Three strictly correlated electrons in a dot of 15 squares

In the continuous plane, the density ρ is constant on unit squares, listed with their lowest corners: A (1,0) 0.2, B (3,0) 0.1, C (0,1) 0.3, D (1,1) 0.2, E (2,1) 0.2, F (3,1) 0.1, G (4,1) 0.1, H (5,1) 0.1, J (1,2) 0.3, K (2,2) 0.2, L (3,2) 0.2, M (4,2) 0.2, P (1,3) 0.3, Q (2,3) 0.3, R (3,3) 0.2. Pairs at distance d repel with w = 1/d. V is the least mean repulsion of any plan, a joint distribution of the 3 positions with density ρ.

Bounds on V are rounded outwards (lower ones down, upper ones up). Gaps come from the printed numbers.

With ∫rρ = (7.4, 6.7) and ∫r²ρ = 41.40, the mean d² of a pair is at most (41.40 − 99.65/3) ≈ 8.18, which would need a fixed centre of mass. As w is falling and convex in d², V ≥ 1.048.

A plan on cell centres becomes a continuous one, with the same distances, when all particles slide together across their cells. This one gives V ≤ 1.235:
probability | cells | d² | repulsion, rounded
0.1 | AJR | 4, 13, 5 | 0.5000 + 0.2774 + 0.4472 = 1.2246
0.1 | ALP | 8, 9, 5 | 0.3536 + 0.3333 + 0.4472 = 1.1341
0.1 | BJR | 8, 9, 5 | 0.3536 + 0.3333 + 0.4472 = 1.1341
0.1 | CEQ | 4, 8, 4 | 0.5000 + 0.3536 + 0.5000 = 1.3536
0.1 | CHK | 25, 5, 10 | 0.2000 + 0.4472 + 0.3162 = 0.9634
0.1 | CKM | 5, 17, 4 | 0.4472 + 0.2425 + 0.5000 = 1.1897
0.1 | DGQ | 9, 5, 8 | 0.3333 + 0.4472 + 0.3536 = 1.1341
0.1 | DLP | 5, 4, 5 | 0.4472 + 0.5000 + 0.4472 = 1.3944
0.1 | EMP | 5, 5, 10 | 0.4472 + 0.4472 + 0.3162 = 1.2106
0.1 | FJQ | 5, 5, 2 | 0.4472 + 0.4472 + 0.7071 = 1.6015

For a lower bound, take any plan and round each coordinate up or down at random, independently and without bias, to a mesh of spacing h. That adds a variance of h²/6 on average, so if w″ ≤ κ the repulsion rises by at most κh²/6 for each pair and axis, or κh² in all. Lowering 1/d to (3c² − d²)/(2c³) for d < c makes κ = 2/c³. Whatever the plan, each cell's weight goes equally to its corners, giving node occupations m. So for any potential u on the nodes, the rounded plan costs at least the mesh bound, Σmu + min(repulsion − Σu), minimized over all their configurations. For h = 1 and c = 2.6, with an optimal u rounded:
y = 0, x = 1, 2, 3, 4: m = 0.05, 0.05, 0.025, 0.025; u = 0.2, 0.249, 0.238, 0.15
y = 1, x = 0, 1, 2, 3, 4, 5, 6: m = 0.075, 0.175, 0.15, 0.1, 0.075, 0.05, 0.025; u = 0.184, 0.342, 0.444, 0.412, 0.277, 0.127, 0
y = 2, x = 0, 1, 2, 3, 4, 5, 6: m = 0.075, 0.2, 0.225, 0.175, 0.15, 0.1, 0.025; u = 0.24, 0.435, 0.542, 0.515, 0.353, 0.179, 0.019
y = 3, x = 1, 2, 3, 4, 5: m = 0.15, 0.275, 0.225, 0.15, 0.05; u = 0.393, 0.499, 0.469, 0.311, 0.151
y = 4, x = 1, 2, 3, 4: m = 0.075, 0.15, 0.125, 0.05; u = 0.257, 0.317, 0.301, 0.207
Rounded down, Σmu is 1.0998 and the minimum is −0.0270, with particles at (4, 1), (1, 2) and (3, 4).

Finer meshes, with upper bounds from sliding plans across cells of side h (the best of which stands for V in gap/V), give
h | nodes | c | mesh bound | κh², rounded up | V ≥ | V ≤ | gap/V | time
1 | 27 | 2.6 | 1.072 | 0.114 | 0.958 | 1.235 | 24% | 0.03 s
1/2 | 83 | 2.3 | 1.131 | 0.042 | 1.089 | 1.182 | 7.9% | 0.1 s
1/3 | 169 | 2.2 | 1.144 | 0.021 | 1.123 | 1.175 | 4.4% | 0.6 s
1/4 | 285 | 2.1 | 1.153 | 0.014 | 1.139 | 1.173 | 2.9% | 2 s

Averages over the finest plan (uncertified):
one electron in | the others' centre | nearest neighbour
A, around (1.5, 0.5) | (2.6, 2.9) | 2.4
B, around (3.5, 0.5) | (2.3, 2.8) | 2.7
C, around (0.5, 1.5) | (3.1, 2.6) | 2.4
D, around (1.5, 1.5) | (3.4, 2.6) | 2.1
E, around (2.5, 1.5) | (2.4, 3.0) | 2.1
F, around (3.5, 1.5) | (1.7, 2.6) | 2.3
G, around (4.5, 1.5) | (1.9, 2.6) | 2.7
H, around (5.5, 1.5) | (1.9, 2.3) | 3.2
J, around (1.5, 2.5) | (3.1, 2.0) | 2.1
K, around (2.5, 2.5) | (2.5, 2.0) | 2.1
L, around (3.5, 2.5) | (1.6, 2.0) | 2.2
M, around (4.5, 2.5) | (1.6, 2.2) | 2.5
P, around (1.5, 3.5) | (2.8, 1.8) | 2.2
Q, around (2.5, 3.5) | (2.5, 1.6) | 2.1
R, around (3.5, 3.5) | (1.9, 1.7) | 2.2